A metal ion with 3 nuclei, in a field

An electron spin 1/2 has H = 100 Sᶻ + Σ A S·I (model values, MHz) with 1 × ⁵⁹Co (I = 7/2, A = 60), 1 × ³¹P (I = 1/2, A = 1) and 1 × ¹H (I = 1/2, A = −24). Bound the lowest energy E at M = Sᶻ + Σ Iᶻ = −3, 0 and 1.

Bounds are rounded outwards (lower ones down, upper ones up), and the pieces' minima and the coefficients in Hψ/ψ are rounded down. Gains and percentages come from the printed bounds.

A star of bonds has no sign problem, so by Perron–Frobenius each group's total spin K is maximal in the lowest state, K = (7/2, 1/2, 1/2). Give each a piece A S·K + βSᶻ − μm, with m = Sᶻ + Kᶻ. These sum to H − μM if Σβ = 100 + 2μ, and then E ≥ μM + the sum of their minima. Their lower Breit–Rabi levels are −A/4 − μm − ½√(A²(K+½)² + 2Aβm + β²), or AK/2 ± β/2 − μm in the stretched states m = ±(K+½). With μ = 0, β = (98, 2, 0) gives E ≥ −175.066 − 1.369 − 6.000 = −182.435 at every M.

Barta's bound is E ≥ min Hψ/ψ for any ψ > 0, with the off-diagonal elements made negative. View a group as 2K qubits with n up, and take ψ = Π zⁿ. To the diagonal energy, flip-flops add −Σ|A|z(2K − n)/2 with the electron up, and −Σ|A|n/(2z) with it down.

M = −3. The basis state Sᶻ = 1/2, Kᶻ = (−7/2, −1/2, 1/2) gives E ≤ (100 − 60×7/2 − 1×1/2 − 24×1/2)/2 = −61.25. With μ = −17 the minima are:
  A = 60, β = 107, at m = −3: −15 − 51 − ½√(240² − 38520 + 107²) ≥ −153.363
  A = 1, β = −17, at m = 0: −0.25 − ½√(1² + 17²) ≥ −8.765
  A = −24, β = −24, at m = −1 (stretched): −6 + 12 − 17 ≥ −11.000
So E ≥ −153.363 − 8.765 − 11.000 + 51 = −122.128. With z = (0.43, 0.005, 1), Hψ/ψ is at least:
  electron up, Σn = 1: −151.553 + 42.9n₁ + 0.502n₂, least at (0, 0, 1): −151.553
  electron down, Σn = 2: 49.25 − 99.768n₁ − 100.5n₂, least at (1, 1, 0): −151.018
So E ≥ −151.553 by Barta. Diagonalizing 7 states certifies [−120.659, −120.658], with ⟨Kᶻ⟩ ≈ (−2.13, −0.50, −0.41).

M = 0. The basis state Sᶻ = −1/2, Kᶻ = (3/2, −1/2, −1/2) gives E ≤ −(100 + 60×3/2 − 1×1/2 + 24×1/2)/2 = −100.75. With μ = −11.6 the minima are:
  A = 60, β = 105, at m = 0: −15 − ½√(240² + 105²) ≥ −145.982
  A = 1, β = −11, at m = −1 (stretched): 0.25 + 5.5 − 11.6 ≥ −5.850
  A = −24, β = −17.2, at m = −1 (stretched): −6 + 8.6 − 11.6 ≥ −9.000
So E ≥ −145.982 − 5.850 − 9.000 = −160.832. With z = (1.4, 1, 1), Hψ/ψ is at least:
  electron up, Σn = 4: −355.75 + 72n₁ + n₂, least at (2, 1, 1): −210.75
  electron down, Σn = 5: 49.25 − 51.429n₁ − n₂, least at (5, 0, 0): −207.895
So E ≥ −210.75 by Barta. Diagonalizing 8 states certifies [−160.563, −160.562], with ⟨Kᶻ⟩ ≈ (1.23, −0.50, −0.44).

M = 1. The basis state Sᶻ = −1/2, Kᶻ = (5/2, −1/2, −1/2) gives E ≤ −(100 + 60×5/2 − 1×1/2 + 24×1/2)/2 = −130.75. With μ = −10.7 the minima are:
  A = 60, β = 105, at m = 1: −15 + 10.7 − ½√(240² + 12600 + 105²) ≥ −146.800
  A = 1, β = −10, at m = −1 (stretched): 0.25 + 5 − 10.7 ≥ −5.450
  A = −24, β = −16.4, at m = 0: 6 − ½√(24² + 16.4²) ≥ −8.535
So E ≥ −146.800 − 5.450 − 8.535 − 10.7 = −171.485. With z = (2.06, 1, 1), Hψ/ψ is at least:
  electron up, Σn = 5: −494.35 + 91.8n₁ + n₂, least at (3, 1, 1): −217.95
  electron down, Σn = 6: 49.25 − 44.564n₁ − n₂, least at (6, 0, 0): −218.134
So E ≥ −218.134 by Barta. Diagonalizing 8 states certifies [−171.344, −171.343], with ⟨Kᶻ⟩ ≈ (2.32, −0.50, −0.46).

Each bound's distance from the upper end of E's enclosure, relative to that end's gain below the basis state. The last two bounds optimize a log ψ that is quadratic in the n's:
M | gain | pieces | Barta | quadratic, lower | quadratic, upper
−3 | 59.408 | 2.5% | 52% | −120.659 (<0.01%) | −120.658 (<0.01%)
0 | 59.812 | 0.45% | 84% | −160.563 (<0.01%) | −160.562 (<0.01%)
1 | 40.593 | 0.35% | 115% | −171.344 (<0.01%) | −171.343 (<0.01%)